Two coupled potential curves

(a) A particle on the line with two internal states has H = −d²/dx² + [[V₁, C], [C, V₂]] (ħ²/2m = 1), with V₁ = 4x², V₂ = x² − 6x and C = 2x. Enclose its lowest energy E₀.
(b) As in (a), with V₂ = x² − 6x + 4.

Bounds are rounded outwards (lower ones down, upper ones up). Gaps and percentages come from the rounded numbers as printed.

(a) Each channel obeys −d²/dx² ≥ W′ − W² with a W of its own. So with Uᵢ = Vᵢ + Wᵢ′ − Wᵢ², H ≥ E if U₁ > E and (U₁ − E)(U₂ − E) ≥ C² everywhere.

Take W₁ = W₂ = 7x/8 − 21/8, and E = −143/16. Then
  U₁ − E = 207x²/64 + 147x/32 + 187/64 = (207/64)(x + 49/69)² + 475/368
  U₂ − E = 15x²/64 − 45x/32 + 187/64
  (U₁ − E)(U₂ − E) − C² = 3105x⁴/4096 − 3555x³/1024 − 665x²/2048 + 9537x/1024 + 34969/4096 = (3105/4096)(x² − 158x/69 − 3)² + (1465/5888)(x − 3243/1465)² + 11617/23440
so E₀ ≥ −143/16 = −8.9375.

Take W₁ = x/2 − 3/2 and W₂ = 49x/50 − 3, and E = −53/6. Then
  U₁ − E = 15x²/4 + 3x/2 + 85/12 = (15/4)(x + 1/5)² + 104/15
  U₂ − E = 99x²/2500 − 3x/25 + 61/75
  (U₁ − E)(U₂ − E) − C² = 297x⁴/2000 − 1953x³/5000 − 1699x²/2000 + 37x/100 + 1037/180 = (297/2000)(x² − 217x/165 − 14/3)² + (9613/34375)(x − 24970/9613)² + 276971/432585
so E₀ ≥ −53/6 > −8.8334.

Upper bound. Put exp(−a(x − bᵢ)²/2) in channel i, with overlap exp(−a(b₁ − b₂)²/4). For a = 1, b₁ = 29/10 and b₂ = 31/10, the channels' energies are 1/2 + 2 + 841/25 = 1807/50 and 1/2 + 1/2 − 899/100 = −799/100, and their coupling is 6e^(−1/100). So E₀ ≤ 563/40 − √((4413/200)² + 36e^(−1/50)) < −8.7756.

So −8.8334 ≤ E₀ ≤ −8.7756, a gap of 5.7% of the height above the lower adiabatic curve's minimum (1.01). Numerically (uncertified) E₀ ≈ −8.77748. On the same scale the lower bounds −8.9375 and −8.8334 miss it by 16% and 5.5%, and the upper by 0.19%.

(b) Take W₁ = W₂ = 2x/3 − 2, and E = −21/4. Then
  U₁ − E = 32x²/9 + 8x/3 + 23/12 = (32/9)(x + 3/8)² + 17/12
  U₂ − E = 5x²/9 − 10x/3 + 71/12
  (U₁ − E)(U₂ − E) − C² = 160x⁴/81 − 280x³/27 + 995x²/108 + 169x/18 + 1633/144 = (160/81)(x² − 21x/8 − 6/5)² + (37/108)(x − 165/37)² + 4981/2960
so E₀ ≥ −21/4 = −5.25.

For a = 1, b₁ = 8/3 and b₂ = 3, the channels' energies are 1/2 + 2 + 256/9 = 557/18 and 1/2 + 1/2 − 5 = −4, and their coupling is 17e^(−1/36)/3. So E₀ ≤ 485/36 − √((629/36)² + 289e^(−1/18)/9) < −4.8486.

So −5.2500 ≤ E₀ ≤ −4.8486, a gap of 40% of the height above the lower adiabatic curve's minimum (1.01). Numerically (uncertified) E₀ ≈ −4.85490. On the same scale the lower bound misses it by 39%, and the upper by 0.62%.